Onsager's lower bound for Mc⁴¹⁺

The moscovium ion Mc⁴¹⁺ has 74 electrons and a fixed nucleus, with H = Σᵢ(−½∇ᵢ² − 115/rᵢ) + W (continuum, nonrelativistic, atomic units), where W sums 1/rᵢⱼ over 2701 pairs. Bound its lowest energy E by replacing W with a one-electron potential.

Bounds are rounded outwards (lower ones down, upper ones up). Gaps and percentages come from the printed numbers.

The Hartree–Fock determinant [Xe] 4f¹⁴ 5d⁶ ⁵D gives E ≤ −42750. Its repulsion, 11797, is a spherical Hartree energy of 12359 less X = 562 for exchange and self-interaction. Dropping W leaves hydrogenic shells with 2, 8, 18, 32 and 14 electrons, so E ≥ −115²(2/2 + 8/8 + 18/18 + 32/32 + 14/50) = −56603.

Smear each electron into a unit cloud ∝ exp(−|x − xᵢ|²/s²). By Newton's theorem two clouds repel by at most 1/rᵢⱼ, and the 74 clouds minus any screening charge σ have positive Coulomb energy, a square that we drop. If σ is a sum of Gaussians with charges q and radii a,

W ≥ Σᵢu(rᵢ) − D,  u(r) = Σq erf(r/√(a² + s²))/r − 1/(√(2π)s),  D = ΣΣqq′/√(π(a² + a′²)).

The electrons are now independent, so E is at least the sum of the 74 lowest levels of −½∇² − 115/r + u, less D. One Gaussian, with q = 64.2, a = 0.15 and s = 0.039, makes u = 64.2 erf(r/√0.024021)/r − 1/(0.039√(2π)) and D = 64.2²/(0.15√(2π)) ≤ 10961.98. Sturm counts bound the levels from below, per electron: 1s² −6156.80, 2s² −1215.52, 2p⁶ −1210.09, 3s² −362.14, 3p⁶ −353.12, 3d¹⁰ −333.60, 4s² −150.72, 4p⁶ −144.24, 4d¹⁰ −130.20, 4f¹⁴ −105.44, 5s² −88.60, 5p⁶ −85.55, 5d⁶ −79.32, so E ≥ −33295.64 − 10961.98 ≥ −44258.

Mean radii run from 0.013 to 0.51, so let each electron take, at each r, the allowed s that makes u largest. Each row refits the parameters (the first four rows start from the later ones), and its gap is measured from −42750.

Gaussians in σ | total charge | allowed widths | E ≥ | gap | gap/X | seconds
1 | 64.2 | 0.039 | −44258 | 1508 | 2.68 | 0.8
4 | 74.1 | 0.032 | −43776 | 1026 | 1.83 | 0.7
4 | 74.2 | 0.019, 0.059 | −43460 | 710 | 1.26 | 0.9
5 | 74 | 0.015, 0.034, 0.079 | −43379 | 629 | 1.12 | 1
1 | 62.5 | all | −43996 | 1246 | 2.22 | 0.5
2 | 70.4 | all | −43361 | 611 | 1.09 | 0.8
3 | 72.7 | all | −43304 | 554 | 0.986 | 2
4 | 73.9 | all | −43294 | 544 | 0.968 | 2
5 | 74 | all | −43293 | 543 | 0.966 | 3

Of the first row's gap, more Gaussians alone remove 32%, free widths alone 17%, and both 64%.

With the single width 0.032, (q, a) = (4.9, 0.038), (13.4, 0.074), (32.8, 0.18), (23, 0.39) gives D ≤ 11752.81 and, per electron, the lower bounds 1s² −6063.20, 2s² −1160.60, 2p⁶ −1145.37, 3s² −355.65, 3p⁶ −343.57, 3d¹⁰ −316.53, 4s² −142.70, 4p⁶ −136.18, 4d¹⁰ −122.65, 4f¹⁴ −102.88, 5s² −76.43, 5p⁶ −73.32, 5d⁶ −67.18, so E ≥ −32023.00 − 11752.81 ≥ −43776.

The last row's (q, a) = (1.5, 0.012), (4.9, 0.032), (13.7, 0.077), (33.6, 0.19), (20.3, 0.41) gives D ≤ 12175.32 (the unrounded sum of self-energies near 74.8, 299, 972, 2370, 401 and cross terms near 243, 298, 299, 83.8, 908, 964, 273, 2534, 752, 1703). At a few radii, with one term for each Gaussian and the smeared electron's self-energy last, adding the terms as rounded:

r | best s | u(r) | screened charge 115 − ru
0.01 | 0.0094 | 97 + 161 + 198 + 199 + 56 − 42 = 669 | 108.3
0.02 | 0.012 | 68 + 145 + 194 + 198 + 56 − 33 = 628 | 102.4
0.05 | 0.021 | 29.9 + 91.7 + 171.1 + 193.9 + 55.5 − 19.0 = 523.1 | 88.8
0.1 | 0.033 | 15.0 + 48.9 + 124.5 + 180.3 + 54.6 − 12.1 = 411.2 | 73.9
0.2 | 0.056 | 7.5 + 24.5 + 68.3 + 142.2 + 51.3 − 7.1 = 286.7 | 57.7
0.5 | 0.15 | 3.00 + 9.80 + 27.40 + 66.97 + 36.32 − 2.66 = 140.83 | 44.6
1 | 0.38 | 1.50 + 4.90 + 13.70 + 33.57 + 20.07 − 1.05 = 72.69 | 42.3

Its lowest levels, beside those of the bare nucleus:

subshell | electrons | −115²/2n² | level ≥ | running sum
1s | 2 | −6613 | −5957.50 | −11915.00
2s | 2 | −1653 | −1132.05 | −14179.10
2p | 6 | −1653 | −1106.72 | −20819.42
3s | 2 | −735 | −348.76 | −21516.94
3p | 6 | −735 | −335.39 | −23529.28
3d | 10 | −735 | −309.83 | −26627.58
4s | 2 | −413 | −136.67 | −26900.92
4p | 6 | −413 | −129.91 | −27680.38
4d | 10 | −413 | −117.06 | −28850.98
4f | 14 | −413 | −99.06 | −30237.82
5s | 2 | −265 | −68.14 | −30374.10
5p | 6 | −265 | −64.90 | −30763.50
5d | 6 | −265 | −58.89 | −31116.84

So E ≥ −31116.84 − 12175.32 ≥ −43293, and the gap of 543 is 1.3% of the upper bound's size and 4.6% of the repulsion. Deleting each Gaussian in turn, without refitting, costs 67, 343, 1211, 2722 and 418.

Evaluating each step in the determinant splits the gap (uncertified):

source | first row | last row
smearing | 654 | 236
square: clouds about their spherical mean | 397 | 302
square: that mean minus σ | 394 | 1
the rest: orbital relaxation, mesh and rounding | 63 | 4

The hole energy, u minus the potential of σ, stands in for exchange. Per electron:

orbital | ⟨r⟩ | s there | exchange | hole energy | ratio
1s | 0.013 | 0.010 | −40.8 | −62.4 | 1.5
2s | 0.054 | 0.022 | −17.4 | −30.1 | 1.7
2p | 0.046 | 0.020 | −17.4 | −33.4 | 1.9
3s | 0.13 | 0.040 | −9.22 | −16.6 | 1.8
3p | 0.13 | 0.040 | −9.10 | −17.6 | 1.9
3d | 0.11 | 0.035 | −8.98 | −18.6 | 2.1
4s | 0.27 | 0.074 | −5.12 | −9.35 | 1.8
4p | 0.27 | 0.074 | −4.96 | −9.58 | 1.9
4d | 0.26 | 0.071 | −4.71 | −9.79 | 2.1
4f | 0.23 | 0.063 | −4.35 | −10.0 | 2.3
5s | 0.49 | 0.15 | −2.42 | −4.89 | 2.0
5p | 0.50 | 0.15 | −2.22 | −4.89 | 2.2
5d | 0.51 | 0.16 | −2.04 | −4.81 | 2.4

Summed over the determinant's electrons, hole energies overshoot exchange by 43, 121, 162, 166 and 38 in shells n = 1, 2, 3, 4 and 5. The gap is 9.5 times the 5d orbital's binding energy, 57.4, far too coarse for ionization energies.